Onsager's lower bound for W¹²⁺

The tungsten ion W¹²⁺ has 62 electrons and a fixed nucleus, with H = Σᵢ(−½∇ᵢ² − 74/rᵢ) + W (continuum, nonrelativistic, atomic units), where W sums 1/rᵢⱼ over 1891 pairs. Bound its lowest energy E by replacing W with a one-electron potential.

Bounds are rounded outwards (lower ones down, upper ones up). Gaps and percentages come from the printed numbers.

The Hartree–Fock determinant [Kr] 4d¹⁰ 4f¹⁴ 5s² ¹S gives E ≤ −15243. Its repulsion, 5334, is a spherical Hartree energy of 5631 less X = 297 for exchange and self-interaction. Dropping W leaves hydrogenic shells with 2, 8, 18, 32 and 2 electrons, so E ≥ −74²(2/2 + 8/8 + 18/18 + 32/32 + 2/50) ≥ −22124.

Smear each electron into a unit cloud ∝ exp(−|x − xᵢ|²/s²). By Newton's theorem two clouds repel by at most 1/rᵢⱼ, and the 62 clouds minus any screening charge σ have positive Coulomb energy, a square that we drop. If σ is a sum of Gaussians with charges q and radii a,

W ≥ Σᵢu(rᵢ) − D,  u(r) = Σq erf(r/√(a² + s²))/r − 1/(√(2π)s),  D = ΣΣqq′/√(π(a² + a′²)).

The electrons are now independent, so E is at least the sum of the 62 lowest levels of −½∇² − 74/r + u, less D. One Gaussian, with q = 49.8, a = 0.21 and s = 0.062, makes u = 49.8 erf(r/√0.047944)/r − 1/(0.062√(2π)) and D = 49.8²/(0.21√(2π)) ≤ 4711.40. Sturm counts bound the levels from below, per electron: 1s² −2488.78, 2s² −447.22, 2p⁶ −443.66, 3s² −109.52, 3p⁶ −104.00, 3d¹⁰ −91.73, 4s² −43.10, 4p⁶ −40.25, 4d¹⁰ −34.37, 5s² −26.22, 4f¹⁴ −25.65, so E ≥ −11377.24 − 4711.40 ≥ −16089.

Mean radii run from 0.020 to 1.1, so let each electron take, at each r, the allowed s that makes u largest. Each row refits the parameters (the first four rows start from the later ones), and its gap is measured from −15243.

Gaussians in σ | total charge | allowed widths | E ≥ | gap | gap/X | seconds
1 | 49.8 | 0.062 | −16089 | 846 | 2.85 | 0.7
4 | 61.9 | 0.05 | −15802 | 559 | 1.88 | 0.8
5 | 62 | 0.03, 0.1 | −15619 | 376 | 1.27 | 1
5 | 61.87 | 0.024, 0.054, 0.13 | −15572 | 329 | 1.11 | 1
1 | 48.3 | all | −15927 | 684 | 2.30 | 0.5
2 | 59.1 | all | −15564 | 321 | 1.08 | 0.7
3 | 60.8 | all | −15532 | 289 | 0.973 | 2
4 | 61.4 | all | −15529 | 286 | 0.963 | 2
5 | 62 | all | −15529 | 286 | 0.963 | 2

Of the first row's gap, more Gaussians alone remove 34%, free widths alone 19%, and both 66%.

With the single width 0.05, (q, a) = (6.3, 0.063), (16.2, 0.14), (28.9, 0.39), (10.5, 0.72) gives D ≤ 5242.84 and, per electron, the lower bounds 1s² −2438.74, 2s² −419.02, 2p⁶ −410.05, 3s² −105.39, 3p⁶ −98.83, 3d¹⁰ −83.97, 4s² −32.74, 4p⁶ −29.79, 4d¹⁰ −23.85, 5s² −16.85, 4f¹⁴ −15.96, so E ≥ −10559.14 − 5242.84 ≥ −15802.

The last row's (q, a) = (1.6, 0.02), (5.4, 0.054), (15.3, 0.14), (29.7, 0.38), (10, 0.7) gives D ≤ 5556.24 (the unrounded sum of self-energies near 51.1, 215, 667, 926, 57.0 and cross terms near 169, 195, 141, 25.8, 621, 471, 86.8, 1266, 242, 421). At a few radii, with one term for each Gaussian and the smeared electron's self-energy last, adding the terms as rounded:

r | best s | u(r) | screened charge 74 − ru
0.01 | 0.014 | 70 + 108 + 122 + 88 + 16 − 28 = 376 | 70.2
0.03 | 0.019 | 47 + 97 + 120 + 88 + 16 − 21 = 347 | 63.6
0.1 | 0.040 | 16.0 + 52.1 + 102.3 + 85.7 + 16.0 − 10.0 = 262.1 | 47.8
0.3 | 0.093 | 5.3 + 18.0 + 50.4 + 71.5 + 15.1 − 4.3 = 156.0 | 27.2
1 | 0.34 | 1.60 + 5.40 + 15.30 + 29.54 + 9.31 − 1.17 = 59.98 | 14.0
3 | 1.3 | 0.53 + 1.80 + 5.09 + 9.88 + 3.32 − 0.31 = 20.31 | 13.1

Its lowest levels, beside those of the bare nucleus:

subshell | electrons | −74²/2n² | level ≥ | running sum
1s | 2 | −2738 | −2376.44 | −4752.88
2s | 2 | −685 | −401.87 | −5556.62
2p | 6 | −685 | −387.21 | −7879.88
3s | 2 | −304 | −99.34 | −8078.56
3p | 6 | −304 | −92.23 | −8631.94
3d | 10 | −304 | −78.61 | −9418.04
4s | 2 | −171 | −27.19 | −9472.42
4p | 6 | −171 | −24.12 | −9617.14
4d | 10 | −171 | −18.40 | −9801.14
4f | 14 | −171 | −10.73 | −9951.36
5s | 2 | −110 | −10.26 | −9971.88

So E ≥ −9971.88 − 5556.24 ≥ −15529, and the gap of 286 is 1.9% of the upper bound's size and 5.4% of the repulsion. Deleting each Gaussian in turn, without refitting, costs 56, 299, 997, 1150 and 64.

Evaluating each step in the determinant splits the gap (uncertified):

source | first row | last row
smearing | 352 | 124
square: clouds about their mean | 213 | 157
square: that mean minus σ | 231 | 1
the rest: orbital relaxation, mesh and rounding | 50 | 4

The hole energy, u minus the potential of σ, stands in for exchange. Per electron:

orbital | ⟨r⟩ | s there | exchange | hole energy | ratio
1s | 0.020 | 0.016 | −25.9 | −38.9 | 1.5
2s | 0.086 | 0.036 | −10.6 | −18.4 | 1.7
2p | 0.073 | 0.032 | −10.5 | −20.4 | 1.9
3s | 0.22 | 0.071 | −5.27 | −9.59 | 1.8
3p | 0.21 | 0.069 | −5.13 | −10.1 | 2.0
3d | 0.18 | 0.061 | −4.96 | −10.6 | 2.1
4s | 0.49 | 0.14 | −2.72 | −4.92 | 1.8
4p | 0.50 | 0.14 | −2.56 | −4.90 | 1.9
4d | 0.51 | 0.15 | −2.27 | −4.73 | 2.1
4f | 0.56 | 0.16 | −1.78 | −4.21 | 2.4
5s | 1.1 | 0.39 | −0.675 | −1.94 | 2.9

Summed over the determinant's electrons, hole energies overshoot exchange by 26, 75, 95, 77 and 2.5 in shells n = 1, 2, 3, 4 and 5. The gap is 30 times the 5s orbital's binding energy, 9.53, far too coarse for ionization energies.